Two-electron density-matrix bounds for aniline (C₆H₇N), (8e, 8o)

The model geometry is Cs, with these bond lengths in Å: C1–N 1.38; C1–C2, C1–C6 1.40; C2–C3, C5–C6 1.38; C3–C4, C4–C5 1.39; N–H1, N–H2 1.01; C2–H3, C6–H7 1.08; C3–H4, C5–H6 1.08; C4–H5 1.08. Angles: C2–C1–N 121°, C3–C2–C1 120°, C4–C3–C2 120°, H1–N–C1 116°, H3–C2–C1 119°, H4–C3–C2 120°. Dihedrals: C3–C2–C1–N 176°, C4–C3–C2–C1 0°, C2–C1–N–H1 161°, H3–C2–C1–N −3°, H4–C3–C2–C1 180°, H5–C4–C3–C2 180°, C6–C1–N–H1 about 6°. H is the Coulomb Hamiltonian of 8 electrons in the 8 natural orbitals of a ¹A′ CASSCF/6-31G solution, with 21 inner orbitals (13 a′, 8 a″) kept full. This finite model is defined by its integrals in double precision, and its lower bounds say nothing about the continuum.

Orbitals (Cs labels; main atomic weights):
1 (a′): σ(C4–H5); H5 1s 44%, C4 2p 41%
2 (a′): π(C–C); C2/C6 2p 37%, C3/C5 2p 34%
3 (a″): π(C2–C3, C5–C6); C2/C6 2p 51%, C3/C5 2p 49%
4 (a′): π(C–C); C4 2p 36%, C1 2p 24%, C2/C6 2p 19%
5 (a′): π*(C–N, C–C); C4 2p 32%, C1 2p 31%, C3/C5 2p 20%
6 (a″): π*(C2–C3, C5–C6); C3/C5 2p 51%, C2/C6 2p 49%
7 (a′): π*(C–C); C2/C6 2p 34%, C3/C5 2p 30%, C1 2p 19%
8 (a′): σ*(C4–H5); H5 1s 54%, C4 2p 27%

The determinant Φ with occupations |22220000⟩ lies at −285.5945 hartree. E is H's lowest singlet eigenvalue, in millihartree (mEh) from there, and −E will be called the correlation energy. How closely does each positivity condition bound E, and what does it forbid?

Energy bounds are rounded outwards (lower ones down, upper ones up). The gaps and percentages that follow come from the printed numbers, and are rounded down where marked ≥.

⟨H⟩ is linear in the one- and two-electron density matrices (the moments), so its minimum under conditions that every state obeys is a lower bound, here certified in interval arithmetic. The minimizing moments are called the optimum. With annihilators a, occupations n = a†a and their total N, ⟨B†B⟩ ≥ 0 for any linear combination B of monomials aa (D), a†a† (Q) or a†a (G). For aaa (T1) or a†aa (T2), the three-electron terms cancel in ⟨B†B + BB†⟩ ≥ 0. The moments are spin-invariant, and obey the sum rules ⟨X(N − 8)⟩ = ⟨XS_z⟩ = 0 for X = 1 or a†a. So the 8 electrons form 10 singlet and 18 triplet pairs, as do the 8 holes. The 616 distinct moments fill blocks of these sizes.
operators | A′ | A″
D, Q, spin 0 | 24 | 12
D, Q, spin 1 | 16 | 12
G, spin 0 | 40 | 24
G, spin 1 | 40 | 24
T1, spin 1/2 | 94 | 74
T1, spin 3/2 | 26 | 30
T2, spin 1/2 | 288 | 224
T2, spin 3/2 | 120 | 104

H couples Φ by V = 96 mEh to a function with occupations |22111100⟩ that lies Δ = 656 above it, so those two alone reach about Δ/2 − √(V² + Δ²/4) = −14. Full CI (924 ¹A′ functions) gives a state Ψ with the leading weights |22220000⟩ 0.867, |22111100⟩ 0.031, |22202000⟩ 0.026, |22020200⟩ 0.022, |21211010⟩ 0.014, |21120110⟩ 0.014 and occupations 1.981, 1.957, 1.899, 1.887, 0.112, 0.104, 0.043, 0.019. Ψ proves E ≤ −96.198 and is numerically exact, so a lower bound's gap to that is its own slack. Among cheaper upper bounds, CISD (87 functions) gives −87.8, CISDT (299 functions) gives −89.1 and CISDTQ (625 functions) gives −95.98.

In the ladder, Pauli caps each spin orbital at one electron. An eigenvalue is the least value of a condition's mean square over B with coefficients of norm 1, and the last column has those below −10⁻⁵ of the next two conditions, at each optimum.
conditions | E ≥ | gap | gap over −E | seconds | eigenvalues
D | −3755 | 3658.802 | 3803% | 0.1 | Q −3.0, G −12
D+Pauli | −2503 | 2406.802 | 2502% | 0.1 | Q −1.0, G −5.9
DQ | −785 | 688.802 | 716% | 0.1 | G −3.0, T1 −0.50
DG | −117.0 | 20.802 | 22% | 0.2 | Q −0.045, T1 −0.048
DQG | −112.26 | 16.062 | 17% | 0.2 | T1 −0.015, T2 −0.022
DQG+T1 | −100.16 | 3.962 | 4.1% | 0.7 | T2 −0.0027
DQG+T2 | −96.832 | 0.634 | 0.66% | 3.9 | T1 −0.00002
DQG+T1+T2 | −96.830 | 0.632 | 0.66% | 4.2 | –

D alone lets orbital 1 [σ(C4–H5)] hold 3.93 electrons, and Pauli closes 34% of the D gap.

The D+Pauli optimum violates Q, for example on orbital 1 [σ(C4–H5)]. For B = a†₁↑a†₁↓, B†B = (1−n₁↑)(1−n₁↓) = 1 − n₁↑ − n₁↓ + n₁↑n₁↓ has the mean 0.008 in Ψ, but −0.969 in that optimum. In all, Q closes 71% of the D+Pauli gap. Imposing this inequality alone gives E ≥ −2063, or 26% of the gain from Q.

The DQ optimum violates G, for example on orbitals 1 [σ(C4–H5)] and 2, 4 [π(C–C)]. Take B₁ = a†₁↑a₄↑ and B₂ = a†₁↑a₂↑.
rounded mean of | Ψ | DQ
B₁†B₁ = (1−n₁↑)n₄↑ = n₄↑ − n₁↑n₄↑ | 0.009 | −0.125
B₂†B₂ = (1−n₁↑)n₂↑ = n₂↑ − n₁↑n₂↑ | 0.009 | −0.224
B₁†B₂ = (1 − n₁↑)a†₄↑a₂↑ | 0.000 | −0.673
The last column's −0.224 for B₂ is already impossible, and the cross term makes it worse. For B = B₁ + B₂, ⟨B†B⟩ = −0.125 − 0.224 − 2×0.673 = −1.695, against 0.018 in Ψ. In all, G closes 98% of the DQ gap. Imposing this 2×2 block alone gains next to nothing. All of G on these 3 orbitals gains next to nothing.

The DG optimum violates Q, for example on orbitals 3 [π(C2–C3, C5–C6)], 4 [π(C–C)] and 6 [π*(C2–C3, C5–C6)]. Take B₁ = a†₆↑a†₆↓, B₂ = a†₄↑a†₄↓ and B₃ = a†₃↑a†₃↓.
rounded mean of | Ψ | DG
B₁†B₁ = (1−n₆↑)(1−n₆↓) = 1 − n₆↑ − n₆↓ + n₆↑n₆↓ | 0.924 | 0.929
B₂†B₂ = (1−n₄↑)(1−n₄↓) = 1 − n₄↑ − n₄↓ + n₄↑n₄↓ | 0.032 | 0.031
B₃†B₃ = (1−n₃↑)(1−n₃↓) = 1 − n₃↑ − n₃↓ + n₃↑n₃↓ | 0.027 | 0.028
B₁†B₂ = a₆↓a₆↑a†₄↑a†₄↓ = a†₄↑a†₄↓a₆↓a₆↑ | −0.033 | −0.081
B₁†B₃ = a₆↓a₆↑a†₃↑a†₃↓ = a†₃↑a†₃↓a₆↓a₆↑ | −0.150 | −0.155
B₂†B₃ = a₄↓a₄↑a†₃↑a†₃↓ = a†₃↑a†₃↓a₄↓a₄↑ | 0.010 | −0.009
For B = B₁ + 3B₂ + 4B₃, the last column gives ⟨B†B⟩ = 0.929 + 9×0.031 + 16×0.028 − 6×0.081 − 8×0.155 − 24×0.009 = −0.286, against 0.486 in Ψ. In all, Q closes 23% of the DG gap. Imposing this 3×3 block alone gains next to nothing. All of Q on these 3 orbitals gains next to nothing.

The DQG optimum violates T1, for example on orbitals 2 [π(C–C)], 3 [π(C2–C3, C5–C6)], 4 [π(C–C)], 5 [π*(C–N, C–C)] and 6 [π*(C2–C3, C5–C6)]. Take B₁ = a₄↑a₃↑a₂↑ and B₂ = a₆↑a₅↑a₂↑ (braces are anticommutators).
rounded mean of | Ψ | DQG
{B₁†, B₁} = n₂↑n₃↑n₄↑ + (1−n₂↑)(1−n₃↑)(1−n₄↑) = 1 − n₂↑ − n₃↑ − n₄↑ + n₂↑n₃↑ + n₂↑n₄↑ + n₃↑n₄↑ | 0.882 | 0.894
{B₂†, B₂} = n₂↑n₅↑n₆↑ + (1−n₂↑)(1−n₅↑)(1−n₆↑) | 0.014 | 0.003
{B₁†, B₂} = [n₂↑ + (1−n₂↑)]a†₃↑a†₄↑a₆↑a₅↑ = a†₃↑a†₄↑a₆↑a₅↑ | −0.075 | −0.092
In the last column the cross term's size exceeds the Cauchy–Schwarz limit √(0.894×0.003) = 0.052. For B = B₁ + 7B₂, ⟨B†B + BB†⟩ = 0.894 + 49×0.003 − 14×0.092 = −0.247, against 0.518 in Ψ. In all, T1 closes 75% of the DQG gap. Imposing this 2×2 block alone gives E ≥ −112.03, or 1.9% of the gain from T1. All of T1 on these 5 orbitals gives E ≥ −109.94, or 19% of that gain.

The DQG optimum violates T2, for example on orbitals 2 [π(C–C)], 3 [π(C2–C3, C5–C6)] and 5 [π*(C–N, C–C)]. For B = a†₃↓a₅↑a₂↑, {B†, B} = n₂↑(1−n₃↓)n₅↑ + (1−n₂↑)n₃↓(1−n₅↑) = n₃↓ − n₂↑n₃↓ + n₂↑n₅↑ − n₃↓n₅↑ has the mean 0.009 in Ψ, but −0.007 in that optimum. In all, T2 closes 96% of the DQG gap. Imposing this inequality alone gives E ≥ −112.08, or 1.2% of the gain from T2. All of T2 on these 3 orbitals gives E ≥ −111.61, or 4.2% of that gain.

The DQG+T1 optimum violates T2, for example on orbitals 5 [π*(C–N, C–C)], 7 [π*(C–C)] and 8 [σ*(C4–H5)]. Take B₁ = a†₈↓a₈↑a₇↑ and B₂ = a†₈↓a₈↑a₅↑.
rounded mean of | Ψ | DQG+T1
{B₁†, B₁} = n₇↑n₈↑(1−n₈↓) + (1−n₇↑)(1−n₈↑)n₈↓ = n₈↓ + n₇↑n₈↑ − n₇↑n₈↓ − n₈↑n₈↓ | 0.00097 | 0.00116
{B₂†, B₂} = n₅↑n₈↑(1−n₈↓) + (1−n₅↑)(1−n₈↑)n₈↓ | 0.00050 | 0.00036
{B₁†, B₂} = [n₈↑(1−n₈↓) − (1−n₈↑)n₈↓]a†₇↑a₅↑ = (n₈↑ − n₈↓)a†₇↑a₅↑ | −0.00041 | −0.00070
In the last column the cross term's size exceeds the Cauchy–Schwarz limit √(0.00116×0.00036) = 0.00065. For B = B₁ + 2B₂, ⟨B†B + BB†⟩ = 0.00116 + 4×0.00036 − 4×0.00070 = −0.00020, against 0.00133 in Ψ. In all, T2 closes 84% of the DQG+T1 gap. Imposing this 2×2 block alone gains next to nothing. All of T2 on these 3 orbitals gains next to nothing.

The optima's moments, here and above, are uncertified. In this selection, n with no arrow counts both spins, and S is an orbital's spin.
rounded mean of | Ψ | DQG+T1+T2 | DQG+T1 | DQG | DQ
n₁ | 1.981 | 1.981 | 1.979 | 1.979 | 1.000
n₂ | 1.957 | 1.956 | 1.956 | 1.945 | 1.000
n₃ | 1.899 | 1.897 | 1.890 | 1.887 | 1.000
n₄ | 1.887 | 1.885 | 1.880 | 1.877 | 1.000
n₅ | 0.112 | 0.113 | 0.120 | 0.122 | 1.000
n₆ | 0.104 | 0.106 | 0.113 | 0.115 | 1.000
n₇ | 0.043 | 0.043 | 0.043 | 0.054 | 1.000
n₈ | 0.019 | 0.019 | 0.019 | 0.021 | 1.000
a†₅↑a†₅↓a₄↓a₄↑ | −0.161 | −0.161 | −0.164 | −0.157 | −0.033
a†₆↑a†₆↓a₃↓a₃↑ | −0.150 | −0.150 | −0.155 | −0.148 | 0.307
a†₈↑a†₈↓a₁↓a₁↑ | −0.089 | −0.089 | −0.090 | −0.093 | −0.002
S₄·S₆ | −0.022 | −0.023 | −0.025 | −0.029 | 0.274
S₃·S₅ | −0.022 | −0.023 | −0.025 | −0.028 | 0.243

So −96.830 ≤ E ≤ −96.198. CISD provably holds at least 87.8/112.26 ≥ 78.2% of the correlation energy by DQG, and 87.8/96.830 ≥ 90.6% by DQG+T1+T2.